Two qubits with XY exchange, and two modes with transverse and anisotropic coupling

With Pauli matrices X, Y, Z and untruncated oscillators a and b, in units of a's quantum,
H = 1.5(Z₁ + Z₂) + 0.25(X₁X₂ + Y₁Y₂) + a†a + 1.5b†b + 0.6(X₁ + X₂)(a + a†) + [(0.6X₂ + 0.3iY₂)b† + h.c.].
Bound the ground energy E from below, by sums of squares and by constraints on the ground state's moments.

Bounds are rounded outwards (lower ones down, upper ones up). Gaps and percentages come from the printed numbers, unless stated otherwise.

H is real and commutes with Z₁Z₂(−1)^(a†a + b†b). A Ritz state with up to 10 quanta gives E ≤ −3.38673159, which is S ≈ 0.387 below the uncoupled level at −3.000. Dropping the squares A†A with A = 0.6(X₁ + X₂) + a and 1.5A†A with A = 0.4X₂ + 0.2iY₂ + b leaves −1.02 + 1.5Z₁ + 1.74Z₂ − 0.47X₁X₂ + 0.25Y₁Y₂, so E ≥ −4.3391, a gap of 2.5 S.

Any other squares A†A may be dropped too, if what remains acts on the qubits alone. Letting A combine a, a†, b, b† and qubit operators of the same symmetry gives −3.4252, closing 96% of that gap. Further terms in A, the best pair first, with the runners-up in brackets:
Z₂b and Z₂b†: −3.4004, 99% closed (in their place, the pair with Z₂a would reach about −3.4050 and that with Z₁Z₂b −3.4087).
X₁X₂a and X₁X₂a†: −3.3908, 99.6% closed (in their place, the pair with Z₁Z₂a would reach about −3.3910 and that with Z₂a −3.3938).

Pruned and rounded, such a certificate is H = R + Σ Qᵢⱼvᵢ†vⱼ, with Q positive semidefinite and given by its lower triangle:
v = (X₁, iY₁, X₂, iY₂, Z₁X₂, a, a†, b, Z₂b, Z₂b†, X₁X₂a),
Q = [0.823; −0.75, 0.71; 0.199, −0.184, 0.824; −0.113, 0.125, −0.75, 0.781; 0.069, −0.074, 0, 0, 0.013; 0.382, −0.232, 0.354, −0.218, −0.031, 0.84; 0.218, −0.232, 0.246, −0.218, 0.031, 0, 0.159; 0, 0, 0, 0, 0, 0, 0, 0.001; 0.012, 0.022, 0.015, 0.328, 0, 0.089, 0.049, 0, 1.39; −0.012, 0.022, −0.285, 0.272, 0, −0.049, −0.089, 0, 0, 0.109; 0, 0, 0, 0, 0, 0, 0, 0, 0, 0, 0.001].
Expanding reproduces H's terms with oscillators, for example:
X₁a: 0.382 + 0.218 = 0.6
X₂a: 0.354 + 0.246 = 0.6
X₂b: 0.328 + 0.272 = 0.6
iY₂b: −0.015 − 0.285 = −0.3
a†a: 0.84 + 0.159 + 0.001 = 1
b†b: 0.001 + 1.39 + 0.109 = 1.5
iY₁a: 0.232 − 0.232 = 0
iY₂a: 0.218 − 0.218 = 0
Z₁X₂a: −0.031 + 0.031 = 0
X₁Z₂b: 0.012 − 0.012 = 0
What remains is R = −3.419, so E ≥ −3.419. This short version closes 97% of the first gap.

Allowing every A that is linear in the oscillators is the same as minimizing ⟨H⟩ over moments of degree 2 with all ⟨A†A⟩ ≥ 0, and gives −3.38705. An eigenstate also has ⟨[H, O]⟩ = 0, which that optimum violates. Of the most violated cases, these four gain most, with shares from unrounded bounds:
[H, X₂b] = −0.6 + 0.3Z₂ − 1.5X₂b + 3iY₂b − 0.5iY₁Z₂b − 0.6(Z₂b² − Z₂b†b) has the mean 0.0033. Imposed alone, it closes under 1% of what is left.
[H, X₁b] = −0.6X₁X₂ − 0.3iX₁Y₂ − 1.5X₁b + 3iY₁b − 0.5iZ₁Y₂b has the mean −0.0030. Imposed alone, it closes under 1% of what is left.
[H, Z₁X₂b] = −0.6Z₁ + 0.3Z₁Z₂ − 0.5iY₁b − 1.5Z₁X₂b + 3iZ₁Y₂b − 1.2i(Y₁X₂ab + Y₁X₂a†b) − 0.6(Z₁Z₂b² − Z₁Z₂b†b) has the mean −0.0026. Imposed alone, it closes under 1% of what is left.
[H, iY₁Z₂b] = −0.3iY₁X₂ + 0.6Y₁Y₂ − 0.5X₂b + 3X₁Z₂b − 1.5iY₁Z₂b + 1.2(Y₁Y₂ab + Y₁Y₂a†b − Z₁Z₂ab − Z₁Z₂a†b + Y₁Y₂b² + Y₁Y₂b†b) + 0.6i(Y₁X₂b² − Y₁X₂b†b) has the mean 0.0033. Imposed alone, it closes under 1% of what is left.
A ground state has ⟨O†[H, O]⟩ ≥ 0 as well, since O cannot lower its energy. The cases that limit the fourth moments are
O = a²: ⟨1.2(X₁a†²a + X₂a†²a) + 2a†²a²⟩ ≤ 0.
O = ab: ⟨0.6(X₂a†b†a + X₁a†b†b + X₂a†b†b) + 0.3iY₂a†b†a + 2.5a†b†ab⟩ ≤ 0.
O = b²: ⟨1.2X₂b†²b + 0.6iY₂b†²b + 3b†²b²⟩ ≤ 0.

In the table O runs over the products whose commutator fits the degree, and ⟨Oᵢ†[H, Oⱼ]⟩ is a positive matrix.
constraints | moments | lower bound | gap/S | time
degree 2: squares | 65 | −3.38705 | 8.2e-4 | 10 ms
and [H, O] | 65 | −3.38687 | 3.6e-4 | 10 ms
and O†[H, O] | 65 | −3.38687 | 3.6e-4 | 30 ms
degree 4: squares alone | 291 | −3.38705 | 8.2e-4 | 0.2 s
and O†[H, O] for O = a², ab, b² | 291 | −3.386752 | 5.3e-5 | 0.1 s
and [H, O] | 291 | −3.3867403 | 2.3e-5 | 0.2 s
and O†[H, O] | 291 | −3.38673162 | 7.8e-8 | 0.8 s
Squares of degree 4 alone gain nothing, as their quartic terms cannot cancel. The solver's residuals are bounded with the ground state's ‖aᵏψ‖ ≤ 1.2ᵏ and ‖bᵏψ‖ ≤ 0.6ᵏ, which follow from taking those powers for O. Maximizing ⟨H⟩ under the last row's constraints gives E ≤ −3.3867316 with no trial state, which beats the Ritz bound that the gaps are taken from.

With ⟨H⟩ held below the Ritz bound, the sixth row encloses these moments of the equal mixture of ground states:
moment | first row's optimum (uncertified) | proved
⟨Z₁⟩ | −0.936 | [−0.9368, −0.9367]
⟨Z₂⟩ | −0.864 | [−0.8638, −0.8637]
⟨X₁X₂⟩ | 0.130 | [0.1296, 0.1297]
⟨Y₁Y₂⟩ | −0.022 | [−0.0217, −0.0215]
⟨X₁a⟩ | −0.230 | [−0.2290, −0.2289]
⟨X₂a⟩ | −0.238 | [−0.2377, −0.2375]
⟨X₂b⟩ | −0.215 | [−0.2140, −0.2139]
⟨iY₂b⟩ | 0.168 | [0.1679, 0.1680]
⟨a²⟩ | 0.281 | [0.2799, 0.2800]